A two-electron ZnSe quantum dot in a magnetic field

Two electrons move in a continuous plane with ħω₀ = 10 meV of parabolic confinement and a perpendicular field of 10 T. ZnSe is modelled by one band with m* = 0.16, dielectric constant 9 and |g*| = 1.1, taking 1 hartree = 27211.4 meV and μ_B = 0.057884 meV/T as exact. Is the ground state a singlet or a triplet?

Bounds on ε, on energies and on the fields at which levels change order are rounded outwards (lower ones down, upper ones up). Percentages come from the printed bounds.

In meV, ½ħω_c = 0.057884 × 10/0.16 = 3.617750, ħω = √(10² + 3.617750²) = 10.63429, and the effective hartree is 27211.4 × 0.16/9² = 53.75091. So the relative motion is p² + r²/4 + λ/r with λ = √(53.75091/10.63429) = 2.248219. If λ/r raises its lowest level of angular momentum m by ε, the energy is 10.63429(2 + m + ε) − 3.617750m, less 1.1 × 0.057884 × 10 = 0.636724 for the triplets of odd m. Only m ≥ 0 can win.

In the free state, Bazley gives ε ≥ min(λ/⟨r⟩, 2), and first order ε ≤ λ⟨r⟩/(2m + 1). The tangent 1/r ≥ 3/2a − r²/2a³ leaves an oscillator.
m | ⟨r⟩ | Bazley | a | tangent | first order
0 | √(π/2) | 1.793 | 1.9 | 1.7749 + 1(√0.3444 − 1), so 1.361 | 2.818
1 | (3/2)√(π/2) | 1.195 | 2.3 | 1.4662 + 2(√0.6304 − 1), so 1.054 | 1.409
2 | (15/8)√(π/2) | 0.956 | 2.6 | 1.2970 + 3(√0.7442 − 1), so 0.885 | 1.057

Now let f be that state times n powers of r. Rayleigh–Ritz gives upper bounds, and the inner projection λ/r ≥ λ|g⟩⟨g|r|g⟩⁻¹⟨g|, on the functions g = (free Hamiltonian − energy)f, gives lower ones.
m | at λ = 0 | simple bounds | n = 8
0 | 21.269 | [40.335, 51.237] | [41.23318, 41.23319]
1 | 27.648 | [40.356, 42.633] | [41.15919, 41.15920]
2 | 35.302 | [45.468, 46.543] | [45.99103, 45.99104]
The tangent at a = 3 puts m = 3 above 49.932 even with the Zeeman term, and rises by about 6.1 for each further m. So the ground state is the m = 1 triplet, with the m = 0 singlet 0.07398 to 0.07400 meV higher. Of the listed m, the simple bounds would leave m = 0 and 1 open.

The first five m have these energies at other fields, where a higher m may lie lower.
B (T) | ħω | λ | m = 0 | m = 1 | m = 2 | m = 3 | m = 4
0 | √(100 + 0²) = 10.00 | 2.318 | [39.205, 39.206] | [43.064, 43.065] | [50.350, 50.351] | [58.799, 58.800] | [67.775, 67.776]
2.5 | √(100 + 0.9044²) = 10.04 | 2.314 | [39.336, 39.337] | [42.152, 42.153] | [48.727, 48.728] | [56.149, 56.150] | [64.418, 64.419]
5 | √(100 + 1.809²) = 10.16 | 2.300 | [39.726, 39.727] | [41.539, 41.540] | [47.469, 47.470] | [53.939, 53.940] | [61.577, 61.578]
15 | √(100 + 5.4266²) = 11.378 | 2.174 | [43.586, 43.587] | [41.768, 41.769] | [45.730, 45.731] | [49.056, 49.057] | [54.863, 54.864]
20 | √(100 + 7.236²) = 12.34 | 2.087 | [46.609, 46.610] | [43.172, 43.173] | [46.456, 46.457] | [48.541, 48.542] | [53.773, 53.774]
30 | √(100 + 10.85²) = 14.76 | 1.908 | [54.028, 54.029] | [47.649, 47.650] | [50.007, 50.008] | [50.066, 50.067] | [54.614, 54.615]

These selected pairs of levels provably change order:
m | n | between (T) | width/upper end | time
0 and 1 | 2 | 9.13 and 10.03 | 9.0% | 0.33 s
0 and 1 | 3 | 9.7957 and 9.7970 | 0.013% | 0.23 s
0 and 1 | 4 | 9.79624 and 9.79628 | 0.00041% | 0.20 s
0 and 1 | 6 | 9.79625 and 9.79626 | 0.00010% | 0.19 s
1 and 3 | 8 | 41.38748 and 41.38749 | 2.4×10⁻⁵% | 0.26 s